Two fermions and an impurity in a one-dimensional trap

Two identical fermions A of mass 1 and an atom B of mass 1 move on a continuous line, each in a harmonic trap with ħ = ω = 1. Pairs repel by gδ(x − x′), with g(AB) = 10. E is the third level of even parity of the internal motion, without the centre of mass's ½.

Bounds are rounded outwards (lower ones down, upper ones up); a tiny safety margin can shift even round values. Gaps come from the printed numbers.

In mass-scaled coordinates this is a plane oscillator, where a pair of reduced mass μ makes a δ line of strength γ = g√μ: 10√(1/2) = 7.0711 for AB. Each ordering fills a wedge of angle φ, with cos²φ = (1/2) × (1/2)/1² = 1/4 (60.00°) for AAB and cos²φ = (1/2) × (1/2)/1² = 1/4 (60.00°) for ABA. Free levels are 3, 5, 5, 7, 7, 7, 9, 9, …, and hard cores on all three pairs give 1 + 360°/60.00° in AAB, so 5 ≤ E ≤ 7.

In the free states with (3, 1) and (1, 3) quanta along and across AA, √π V = 2 × 7.0711 × [[0.3457, 0.0527], [0.0527, 0.5801]] ≈ [[4.889, 0.745], [0.745, 8.204]], with eigenvalues 4.729 and 8.364, so first order estimates 5 + 8.364/√π = 9.719, beyond even the hard-core value.

Weinstein weakens each line by letting it act on only n Hermite modes. With G their free resolvent, each negative eigenvalue of 1/γ + G(ε) is a level lifted above ε. Take ε = 5.49 and the mode exp(−x²/2), which leaves 4.99 for the motion across. On one line G = Γ(−2.245)/2Γ(−1.745) = −0.3258. Between lines √π G = Σⱼ C(2j, j) 4⁻ʲ cos²ʲφ/(2j + 1 − ε):
AB and the other AB: −1/4.49 − (1/8)/2.49 − (3/128)/0.49 + (5/1024)/1.51 + 0.00107/3.51 + …, so the whole series gives G = −0.1789.
On the normalized difference of the AB modes, 1/γ + G = 0.1414 − 0.3258 + 0.1789 ≈ −0.0055. Of three free levels under 5.49, two can stay, so E ≥ 5.49. At 5.54, 0.039 lifts zero of three, too few.

Rayleigh–Ritz with polynomials in each wedge's polar coordinates gives upper bounds. Gaps are relative to the shift from 5, about 1.51.
n | trial functions | lower | upper | gap | time
1 | hard cores | 5.49 | 7.00 | 100% | 40 ms
2 | hard cores | 6.10 | 7.00 | 60% | 40 ms
4 | 36 | 6.514 | 6.532 | 1.2% | 50 ms
8 | 78 | 6.5144645 | 6.5144665 | 0.00013% | 60 ms
16 | 170 | 6.51446494 | 6.51446496 | 1.3×10⁻⁶% | 0.10 s
So 6.51446494 ≤ E ≤ 6.51446496.

The same methods enclose the other low levels of this symmetry.
level | free | bounds (lower at n = 8) | all cores hard
lowest | 3 | [3.871366, 3.871367] | 1 + 180°/60.00° ≈ 4.000 in AAB
second | 5 | [5.846566, 5.846567] | 3 + 180°/60.00° ≈ 6.000 in AAB
fourth | 7 | [7.000000, 7.000001] | 1 + 360°/60.00° ≈ 7.000 in ABA
fifth | 7 | [7.825223, 7.825224] | 5 + 180°/60.00° ≈ 8.000 in AAB
sixth | 7 | [8.471065, 8.471071] | 3 + 360°/60.00° ≈ 9.000 in AAB

Scaling all couplings:
g(AB) | lower at n = 16 | upper
1 | 5.3830224 | 5.3830225
5 | 6.1612395 | 6.1612396
20 | 6.7434490 | 6.7434492
100 | 6.9472161 | 6.9472162